Charge transfer with five strictly correlated electrons on 9 sites of a square lattice

A finite lattice model has five electrons, at most one per site. The sites are A (1,0), B (2,0), C (0,1), D (1,1), E (3,1), F (1,2), G (2,2), H (3,2), J (2,3):

    A B
  C D   E
    F G H
      J

The gate-screened pair energy 200(1/r − 1/√(r² + 36)) is rounded to w = 167, 109, 68, 58, 41, 37, 34 at squared distances r² = 1, 2, 4, 5, 8, 9, 10. For 0 ≤ x ≤ 0.8 the mean occupations are ρ = A 0.4, B 0.6, C 0.2 + x, D 0.4, E 0.8, F 0.4, G 0.6, H 1 − x, J 0.6. A plan is a mixture of configurations (lists of occupied sites) with these means, and V(x) is the least mean repulsion of any plan.

The pair energies are
    B   C   D   E   F   G   H   J
A 167 109 167  58  68  58  41  34
B      58 109 109  58  68  58  37
C         167  37 109  58  34  41
D              68 167 109  58  58
E                  58 109 167  58
F                     167  68 109
G                         167 167
H                             109

Lower bounds. For a potential u on the sites, let c be the least of repulsion minus summed u over the 126 configurations. Averaging over a plan gives V(x) ≥ c + Σ u_i ρ_i(x), a line of slope u_C − u_H. Each u below is optimal at the stated x, and a configuration that attains c is in brackets.
1. At x = 0, u = (75, 102, 0, 157, 143, 123, 252, 191, 61) has c = 920 − 743 = 177 (ABFGH) and Σuρ = 696.4 − 191x, so V ≥ 873.4 − 191x.
2. At x = 0.8, u = (81, 81, 6, 163, 81, 102, 157, 75, 0) has c = 831 − 427 = 404 (ACEFG) and Σuρ = 422.2 − 69x, so V ≥ 826.2 − 69x.
3. Lines 1 and 2 cross at x ≈ 0.39, where u = (81, 94, 0, 150, 115, 103, 198, 136, 27) has c = 920 − 612 = 308 (ABFGH) and Σuρ = 553 − 136x, so V ≥ 861 − 136x.
4. Lines 1 and 3 cross at x ≈ 0.23, where u = (75, 95, 0, 150, 122, 109, 211, 150, 34) has c = 920 − 640 = 280 (ABFGH) and Σuρ = 585.2 − 150x, so V ≥ 865.2 − 150x.
5. Lines 2 and 3 cross at x ≈ 0.52, where u = (74, 81, 0, 156, 88, 102, 164, 89, 7) has c = 749 − 353 = 396 (ABFHJ) and Σuρ = 443.4 − 89x, so V ≥ 839.4 − 89x.
6. Lines 3 and 5 cross at x ≈ 0.46, where u = (74, 81, 0, 156, 102, 108, 184, 117, 21) has c = 749 − 401 = 348 (ABFHJ) and Σuρ = 505.4 − 117x, so V ≥ 853.4 − 117x.
7. Lines 2 and 5 cross at x = 0.66, where u = (81, 87, 0, 157, 87, 96, 157, 81, 0) has c = 749 − 345 = 404 (ABFHJ) and Σuρ = 430.6 − 81x, so V ≥ 834.6 − 81x.

Upper bounds. At both ends, and wherever the highest line changes, a plan attains it:
x = 0: 0.4 AEFHJ + 0.2 BCEGH + 0.2 BDEGH + 0.2 BDGHJ costs 0.4·770 + 0.2·865 + 0.2·1022 + 0.2·940 = 873.4.
Lines 1 and 4, x = 8.2/41 = 0.2: 0.2 ACEGH + 0.2 AEFHJ + 0.2 BCFGH + 0.2 BDEGJ + 0.2 BDEHJ costs 0.2·838 + 0.2·770 + 0.2·845 + 0.2·892 + 0.2·831 = 835.2.
Lines 4 and 3, x = 4.2/14 = 0.3: 0.3 AEFHJ + 0.2 BCDGH + 0.2 BDEGJ + 0.1 ACEGH + 0.1 BCEFH + 0.1 BCEGJ costs 0.3·770 + 0.2·886 + 0.2·892 + 0.1·838 + 0.1·756 + 0.1·742 = 820.2.
Lines 3 and 6, x = 7.6/19 = 0.4: 0.2 ACEGJ + 0.2 AEFHJ + 0.2 BCDGH + 0.2 BCEFH + 0.2 BDEGJ costs 0.2·729 + 0.2·770 + 0.2·886 + 0.2·756 + 0.2·892 = 806.6.
Lines 6 and 5, x = 14/28 = 0.5: 0.3 ACEGJ + 0.2 BCEFH + 0.2 BDEGJ + 0.1 ACEFH + 0.1 BCDGH + 0.1 BDFHJ costs 0.3·729 + 0.2·756 + 0.2·892 + 0.1·749 + 0.1·886 + 0.1·831 = 794.9.
Lines 5 and 7, x = 4.8/8 = 0.6: 0.2 ACEFH + 0.2 ACEGJ + 0.2 BCDGH + 0.2 BCEFJ + 0.2 BDEGJ costs 0.2·749 + 0.2·729 + 0.2·886 + 0.2·674 + 0.2·892 = 786.
Lines 7 and 2, x = 8.4/12 = 0.7: 0.3 BCEFJ + 0.2 ACEGJ + 0.2 BCDGH + 0.1 ACEFH + 0.1 ADEGJ + 0.1 BCDEG costs 0.3·674 + 0.2·729 + 0.2·886 + 0.1·749 + 0.1·886 + 0.1·892 = 777.9.
x = 0.8: 0.2 ACEFG + 0.2 ACEGJ + 0.2 BCDEG + 0.2 BCDHJ + 0.2 BCEFJ costs 0.2·831 + 0.2·729 + 0.2·892 + 0.2·729 + 0.2·674 = 771.
Mixing neighbouring plans attains it in between, so V is exact throughout. Its greatest sag below its end-to-end chord is 15.6, and relative to that the largest gap was 57% with 2 lines, 18% with 3 or 4, 7.3% with 5 and 3.1% with 6.

At a kink two potentials are optimal, so their difference stops a combination of counts n from fluctuating:
x | slope | in every optimal plan
0.2 | −191 → −150 | 41n(AC) + 34n(BD) + 27n(F) + 20n(E) + 14n(J) = 102, and also n(GHJ) = 2
0.3 | −150 → −136 | 13n(A) + 7n(CD) + 6n(B) + n(F) − 6n(G) − 7n(H) = 7
0.4 | −136 → −117 | 19n(D) + 18n(F) + 13n(C) + 7n(J) + 6n(A) − n(G) − 6n(H) = 25, and also n(CDFJ) = 2
0.5 | −117 → −89 | 14n(H) + 10n(G) + 7n(EJ) + 3n(F) = 24
0.6 | −89 → −81 | 14n(A) + 13n(B) + 8n(D) + 7n(C) + 6n(E) + n(F) − n(H) = 27
0.7 | −81 → −69 | 2n(CDF) + n(AGJ) = 5
For any bias b between −191 and −150, V(x) − bx is least at x = 0.2.